A bulk exciton with Rashba coupling in both bands

In effective atomic units, H = ½p² + 0.25(σ_xp_y − σ_yp_x) − 0.1(τ_xp_y − τ_yp_x) − 1/r describes the relative motion at zero total momentum, with Pauli matrices σ and τ for the two carriers and no exchange. Enclose E, the lowest level with J_z = L_z + (σ_z + τ_z)/2 = 1 and even parity in z, in the 3D continuum.

Bounds are rounded outwards (lower ones down, upper ones up), and each ε up to which W ≥ 0 is proved is rounded down. Gaps and percentages come from the printed numbers.

Without the attraction, H₀ has the lowest band ½p² − √((0.35p_y)² + (0.35p_x)²). Its minimum is at |p| = 0.35, where the energy is E₀ = −0.35²/2 = −0.06125.

Absorbing the coupling into a matrix gauge field costs at most (0.1225 + 0.1225)/2, so the diamagnetic inequality gives E ≥ −0.5 − 0.1225 = −0.6225. Giving 0.37p² to the attraction puts its lowest level in this sector, n = 1, at −0.5/0.74. Then the band of H₀ − 0.37p² starts at −0.35²/0.52 = −49/208. Together, E ≥ −0.9113. From above, the trial function e^(−λr) with nℓ, m, spin = 1s, 0, ↑↑ has ⟨H⟩ = 0.5λ² − λ, and λ = 1 gives E ≤ −0.5.

To prove E ≥ ε, show that H − ε has no negative eigenvalue. For a share t of the kinetic energy, write H − ε = [t(p² + λ²)/2 − 1/r] + W. The bracket is diagonal in the Sturmians, which are Coulomb functions with the common exponent λ and ⟨1/r⟩ = 1. Its entries are tλn − 1, with n = radial nodes + ℓ + 1, so only the first few are negative. If W ≥ 0, then W ≥ WP(PWP)⁻¹PW for any projector P (Aronszajn), and with P on a few Sturmians that leaves a finite matrix. For one function φ, with w = ⟨s, Wφ⟩ on each Sturmian s, the determinant changes sign, so that one negative eigenvalue is lifted, if ⟨φ, Wφ⟩ + Σw²/(tλn − 1) < 0. Sturmians left out of a table have w = 0.

Take t = 0.68, λ = 1.1 and ε = −0.61. Then the band of H₀ − 0.34p² starts at −0.35²/0.64 = −49/256. That is at least ε + tλ²/2 = −0.1986, so W ≥ 0. For the single Sturmian φ with nℓ, m, spin = 1s, 0, ↑↑,
  Wφ = [0.352/r + 0.005 + 0.25(σ_xp_y − σ_yp_x) − 0.1(τ_xp_y − τ_yp_x)]φ.
The table has each operator's element between s and φ at λ = 1. By scaling, w is their sum with the weights 0.005/1.1 ≈ 0.0045455, 0.25 and −0.1, plus 0.352 for s = φ.
s (nℓ, m, spin) | overlap | σ_xp_y − σ_yp_x | τ_xp_y − τ_yp_x | w | tλn − 1 | w²/(tλn − 1)
1s, 0, ↑↑ | 1 | 0 | 0 | 0.35655 | −0.252 | −0.50448
2s, 0, ↑↑ | −√2/2 | 0 | 0 | −0.0032142 | 0.496 | 2.08e-5
2p, 1, ↑↓ | 0 | 0 | −1 | 0.10000 | 0.496 | 0.020161
2p, 1, ↓↑ | 0 | −1 | 0 | −0.25000 | 0.496 | 0.12601
The last column and ⟨φ, Wφ⟩ = 0.35655 add up to −0.0017 < 0. That lifts the bracket's only negative entry, so E ≥ −0.61.

A mixture φ = Σ c·s does better, at t = 0.65, λ = 1.1 and ε = −0.575. Then the band of H₀ − 0.325p² starts at −0.35²/0.7 = −0.175. That covers ε + tλ²/2 = −0.18175. With ⟨X⟩ for ⟨s, Xφ⟩ at λ = 1.1,
  w = ⟨s, Wφ⟩ = 0.385·n·c − 0.03⟨1⟩ + 0.25⟨σ_xp_y − σ_yp_x⟩ − 0.1⟨τ_xp_y − τ_yp_x⟩.
s (nℓ, m, spin) | c | ⟨1⟩ | ⟨σ_xp_y − σ_yp_x⟩ | ⟨τ_xp_y − τ_yp_x⟩ | w | tλn − 1 | w²/(tλn − 1)
1s, 0, ↑↑ | 15 | 13.636 | −3.0000 | 1.0000 | 4.5159 | −0.285 | −71.556
2s, 0, ↑↑ | 0 | −9.6424 | 0 | 0 | 0.28927 | 0.43 | 0.195
2p, 1, ↑↓ | −1 | −1.8182 | 0 | −15.000 | 0.78455 | 0.43 | 1.4314
2p, 1, ↓↑ | 3 | 5.4545 | −15.000 | 0 | −1.6036 | 0.43 | 5.9803
3s, 0, ↑↑ | 0 | 0 | 1.73205 | −0.577350 | 0.49075 | 1.145 | 0.210
3p, 1, ↑↓ | 0 | 0.90909 | 0 | 0 | −0.027273 | 1.145 | 6.50e-4
3p, 1, ↓↑ | 0 | −2.7273 | 0 | 0 | 0.081819 | 1.145 | 0.00585
3d, 2, ↓↓ | 0 | 0 | 2.0000 | −6.0000 | 1.1000 | 1.145 | 1.0568
3d, 0, ↑↑ | 0 | 0 | −2.4495 | 0.81650 | −0.69403 | 1.145 | 0.421
Here Σ cw = 62.14 and the last column sums to −62.26. Their total is negative, so E ≥ −0.575.

Now P takes all Sturmians with n ≤ N. The upper bound is Rayleigh–Ritz's in the same shells, with its own λ, and both are checked in interval arithmetic.
N | functions | λ | t | lower | upper | gap/binding | seconds, given λ
1 | 1 | 1.1 | 0.68 | −0.609 | −0.500 | 0.21 | 0.007
2 | 4 | 1.1 | 0.65 | −0.5742 | −0.5662 | 0.016 | 0.008
3 | 9 | 1.1 | 0.65 | −0.572444 | −0.57212 | 6.3e-4 | 0.008
5 | 25 | 1.1 | 0.65 | −0.57236580 | −0.57236519 | 1.2e-6 | 0.009
7 | 49 | 1.1 | 0.65 | −0.57236567117 | −0.57236567026 | 1.8e-9 | 0.01
The binding energy obeys 0.51111567026 ≤ E₀ − E ≤ 0.51111567117, and relative gaps use its lower end. The earlier lower bounds fall short of the best upper one by 9.8% (diamagnetic inequality), 66% (shared kinetic energy), 7.4% (one-function projection) and 0.52% (mixture).

Perturbation theory from −1/2 adds −0.0725 (ℓ = 1) at second order. Its total, −0.572500, is below the best lower bound by 0.026% of the binding energy.

At N = 3 and λ = 1.1, a small t leaves more Sturmians with tλn < 1, and a large t makes W ≥ 0 fail sooner:
t | 1/(tλ) | W ≥ 0 is proved up to ε = | lower
0.07 | 13.0 | −0.1083 | none found
0.2 | 4.55 | −0.1976 | none found
0.4 | 2.27 | −0.3441 | −0.57302
0.65 | 1.40 | −0.5683 | −0.572444
0.82 | 1.11 | −0.8364 | −0.837

The best Ritz function's moments (uncertified), with the first trial's in brackets, are ⟨1/r⟩ ≈ 1.00 (1.00), ⟨r⟩ ≈ 1.50 (1.50), ⟨σ_xp_y − σ_yp_x⟩ ≈ −0.475 (0), ⟨τ_xp_y − τ_yp_x⟩ ≈ 0.258 (0), ⟨σ_z⟩ ≈ 0.795 (1.00) and ⟨σ·τ⟩ ≈ 0.579 (1.00). The weights of ℓ = 0, 1 and 2 are 0.8736, 0.1183 and 0.0079, with the rest at higher ℓ.

Other levels, bounded the same way:
sector | level | lower | upper | level − E ≥ | ≤
J_z = 0, even mirror parity, even in z | 1 | −0.52203 | −0.52202 | 0.05033 | 0.05035
J_z = 0, odd mirror parity, even in z | 1 | −0.61163 | −0.61162 | −0.03927 | −0.03925
J_z = 2, even in z | 1 | −0.23604 | −0.23603 | 0.33632 | 0.33634

Varying a factor on the coupling:
factor | E₀ | binding at least | at most
0.3 | −0.005513 | 0.50101 | 0.50102
0.7 | −0.03001 | 0.50546 | 0.50547
1 | −0.06125 | 0.51111 | 0.51112
1.4 | −0.1201 | 0.52170 | 0.52172